Bose–Bose mixture on the trellis lattice at filling 1/2 + 1/2

Each site of the infinite trellis lattice (the 3.3.3.4.4 tiling, of ladders joined by zigzag bonds) holds any number of bosons a and b, with n = n_a + n_b. A site has 2 leg bonds, 1 rung bond and 2 zigzag bonds.
H = −Σ_leg K_ij − 2 Σ_rung K_ij − ¼ Σ_zigzag K_ij + Σ u_i, with K_ij = a_i†a_j + ½b_i†b_j + h.c. and u = 20n_a(n_a − 1) + 20n_b(n_b − 1) + 10n_a n_b.
Bound e, the lowest energy per site at mean density ⟨n_a⟩ = 1/2 and ⟨n_b⟩ = 1/2.

Bounds and percentage ranges are rounded outwards (lower ends down, upper ends up). Gaps and other percentages come from the printed numbers.

Anderson's bound writes H as a sum of overlapping cluster Hamiltonians h, each at least its lowest level. A chemical potential handles the density: replacing u by v = u − 1.1n_b shifts e by −0.55. Each h conserves N = Σ n, so small N can be diagonalized (levels at or near the minimum are rounded down, to certified floors). For the tail of large N, h is bounded by a sum of one-site floors, since K_ij ≤ κ_i + κ_j with κ = n_a + ½n_b, and minimizing over the composition gives u ≥ (25/2)n² − 20n. Of the coefficients of n_a and n_b, the lower is used for n.
A leg bond has h = −K₁₂ + (2/9)(v₁ + v₂). On |a, b⟩, |ab, 0⟩ (symmetrized) it is [−11/45, −3/2; −3/2, 89/45]. For N = 0…3 the lowest levels, with their (N_a, N_b), are 0, −1.0001 (1, 0), −1.0001 (1, 1), 0.616 (1, 2). For whole n the floor is (25/9)n² − (49/9)n ≥ 3n − 52/9 on each end, so h ≥ 3N − 104/9, which is at least 0.4444 from N = 4 on.
A rung bond has 2 times the h of a leg bond.
A zigzag bond has 1/4 times the h of a leg bond.
So e ≥ 0.55 − 1.0001 + 1/2 × (−2.0002) − 0.2501 ≥ −1.701.

Trial states bound e from above. The best Gutzwiller product of one-site states that was found has probabilities P(0), P(1), … ≈ 0.083, 0.834, 0.083, <0.001, … with |⟨a⟩| = 0.42 and |⟨b⟩| = 0.39. From its unrounded amplitudes, on-site energy 0.9283 and hopping −1.137 give e ≤ −0.208. Products of clusters of 2 sites, holding all the rung bonds, give −0.415.

In the table, a cluster's bonds first have equal weights within a class, each with its share of its ends. Then each u, n_a, n_b and bond gets its own weight. The chemical potential is optimized for every entry. Sectors up to the listed N (lower for a row's smaller clusters) are certified one by one, on symmetric states, which hold the lowest level by Perron–Frobenius. An asterisk means that the tail's floor is reached, so a higher N could do better. Gaps from the reweighted bounds to −0.415 are relative to T = 0.772, the size of the hopping energy in the cluster product.
clusters | sites | N ≤ | states in the largest sector | e ≥ (equal) | e ≥ (reweighted) | gap | seconds
bonds | 2, 2, 2 | 18 | 50 | −1.701 | −1.701 | 167% | 2
pairs of adjacent bonds of one class + rung bonds | 3, 3, 2 | 7 | 78 | −1.367 | −1.342 | 120% | 0.7
triangles + rung bonds | 3, 2 | 13 | 512 | −1.500 | −1.468* | 136% | 6
4-rings + zigzag bonds | 4, 2 | 8 | 313 | −1.027 | −1.027 | 79% | 0.8
two triangles on one bond + rung bonds | 4, 2 | 8 | 617 | −1.448 | −1.445 | 133% | 1

For the 4-rings + zigzag bonds, leaving the weights of n or of u unoptimized gives −1.027 or −1.027. With all weights free, also making equivalent sites agree on every P(n) up to n = 4 gives −1.017. Thus −1.017 ≤ e ≤ −0.415, and the Gutzwiller bound is too high by 26% to 105% of T.

With the hopping scaled by s, using reweighted 4-rings + zigzag bonds:
s | e ≥ | Gutzwiller e ≤
1/4 | −0.066 | 0.000
1/2 | −0.263 | 0.000
3/4 | −0.590 | −0.011
5/4 | −1.547 | −0.549
3/2 | −2.127 | −0.971
2 | −3.399 | −1.963
As e is concave in s, the true hopping energy at s = 1 is at least (−3.399 + 0.415)/1 = −2.984 and at most (−0.415 + 0.066)/0.75 < −0.465.